Density-matrix conditions for a C₈H₈ non-Kekulé diradical with one square in the Hubbard model

The molecule is C₈H₈, with the SMILES [CH2]C([CH2])=CC1=CC=C1. Its eight carbons, numbered in that order, have one π orbital each, and the eight bonds are 1–2–3, 4–5–6–7–8, 2–4 and 5–8. The Hamiltonian is H = −t Σ hᵢⱼ + U Σ nᵢ↑nᵢ↓, where hᵢⱼ = Σσ (c†ᵢσ cⱼσ + h.c.) hops along a bond. Here t = 1 and U = 1, so energies are in units of t.

We bound E₀, the lowest energy of this finite lattice model with eight π electrons and any spin, by minimizing ⟨H⟩ under conditions that every two-electron density matrix obeys. The dual solutions are verified in interval arithmetic.

Bounds are rounded outwards (lower ones down, upper ones up, after a tiny safety margin that can shift even round values). Gaps, gains and their percentages come from the printed numbers.

The Hückel levels are ±2.214, ±1.675, ±0.539 and 0 (twice), so eight free electrons leave an open shell, with two in the two orbitals at 0. The best determinant found, with Sᶻ = 1, gives E₀ ≤ −7.1400 and a Lanczos vector of spin 1 over 4900 determinants gives E₀ ≤ −7.2603, a correlation energy of 0.1203.

Averaged over spin rotations and the four permutations of the atoms that preserve H, the one- and two-electron density matrices have 505 distinct entries, which fix ⟨H⟩ and are tied by ⟨Σnᵢ⟩ = 8 and ⟨c†c(Σnᵢ − 8)⟩ = 0. Condition D asks for ⟨A†A⟩ ≥ 0 for every combination A of products cc, which gives blocks of 36 singlet and 28 triplet pairs. Alone, it lets all 28 electron pairs take the ground state of two electrons with the one-body terms divided by 7. That energy is at least −0.5752 for a singlet and −0.5557 for a triplet, so E₀ ≥ 28×(−0.5752) = −16.1056. This puts 6.89 electrons in one orbital.

Q does the same for c†c†, and G for c†c less a constant, with 64 charge and 64 spin operators. T1 and T2 ask for ⟨A†A + AA†⟩ ≥ 0 with A made of ccc or of c†cc, in which three-electron terms cancel; T2 has 512 spin-½ and 224 spin-3/2 operators. Symmetry splits the blocks further.

conditions | largest block | seconds | E₀ ≥ | gap/correlation energy
DQ | 23 | 0.3 | −7.624 | 302%
DG | 38 | 0.8 | −7.3214 | 51%
DQG | 38 | 0.9 | −7.3082 | 40%
DQG + T1 | 82 | 2.4 | −7.2753 | 12%
DQG + T2 terms within a bond | 38 | 0.9 | −7.3082 | 40%
DQG + T2 terms on any two atoms | 102 | 1.5 | −7.2927 | 27%
DQG + T1 + T2 | 252 | 20 | −7.2663 | 5.0%

The optima found violate the missing conditions by these lowest eigenvalues, for A with a unit vector of coefficients over distinct products of spin orbitals.

optimum | Q (singlet, triplet) | G (charge, spin) | T1 (spin ½, 3/2) | T2 (spin ½, 3/2)
D | −2.9, −2.9 | −7.0, −21 | −3.0, −3.0 | −21, −21
DQ | imposed | −0.18, −0.12 | −0.083, −0.022 | −0.19, −0.13
DG | −0.035, −0.0023 | imposed | −0.036, −0.013 | −0.053, −0.016
DQG | imposed | imposed | −0.0089, −0.011 | −0.012, −0.017
DQG + T1 | imposed | imposed | imposed | −0.0046, −0.0043

A most violated T2 operator at the DQG optimum has 0%, 72% and 28% of its weight on one, two and three atoms. Of the 0.0419 that T1 and T2 gain together, T1 alone brings 79% and T2 within bonds 0%. Taking one block out of DQG lowers its unrounded bound by 0.084 for G's spin block, 0.022 for G's charge block, 0.011 for D's singlets and 0.011 for Q's singlets, and by under 0.001 for D's triplets or Q's triplets. Some of the uncertified optimal moments compare with the symmetry-averaged trial state's as follows.

moment | DQ | DQG | all five | trial state
⟨n₁↑n₁↓⟩ | 0.091 | 0.131 | 0.140 | 0.141
⟨n₂↑n₂↓⟩ | 0.147 | 0.210 | 0.219 | 0.221
⟨n₄↑n₄↓⟩ | 0.132 | 0.199 | 0.204 | 0.206
⟨n₅↑n₅↓⟩ | 0.140 | 0.203 | 0.212 | 0.214
⟨n₆↑n₆↓⟩ | 0.094 | 0.144 | 0.155 | 0.157
⟨h₁₂⟩ | 1.248 | 1.246 | 1.254 | 1.257
⟨h₂₄⟩ | 0.782 | 0.839 | 0.830 | 0.824
⟨h₄₅⟩ | 1.529 | 1.519 | 1.531 | 1.537
⟨h₅₆⟩ | 0.709 | 0.742 | 0.740 | 0.738
⟨h₆₇⟩ | 1.166 | 1.168 | 1.174 | 1.177
⟨S₁·S₂⟩ | −0.364 | −0.216 | −0.204 | −0.203
⟨S₂·S₄⟩ | −0.124 | −0.095 | −0.082 | −0.078
⟨S₄·S₅⟩ | −0.486 | −0.285 | −0.284 | −0.284
⟨S₅·S₆⟩ | −0.116 | −0.083 | −0.078 | −0.071
natural occupation 3 | 1.954 | 1.946 | 1.948 | 1.954
natural occupation 4 | 1.000 | 1.000 | 1.000 | 1.000
natural occupation 5 | 1.000 | 1.000 | 1.000 | 1.000
natural occupation 6 | 0.047 | 0.054 | 0.052 | 0.047

As U varies, the first three rungs give these lower bounds.

U | best determinant | trial spin | E₀ ≤ | DQ | DG | DQG | last gap/correlation energy
−4 | −19.264 | 0 | −20.179 | −112.001 | −20.566 | −20.485 | 33%
1 | −7.1400 | 1 | −7.2603 | −7.624 | −7.3214 | −7.3082 | 40%
2 | −5.603 | 1 | −5.965 | −6.843 | −6.144 | −6.111 | 40%
4 | −3.589 | 1 | −4.179 | −5.799 | −4.539 | −4.490 | 53%
8 | −1.945 | 1 | −2.475 | −4.562 | −2.887 | −2.853 | 71%
16 | −0.993 | 1 | −1.317 | −3.281 | −1.634 | −1.623 | 94%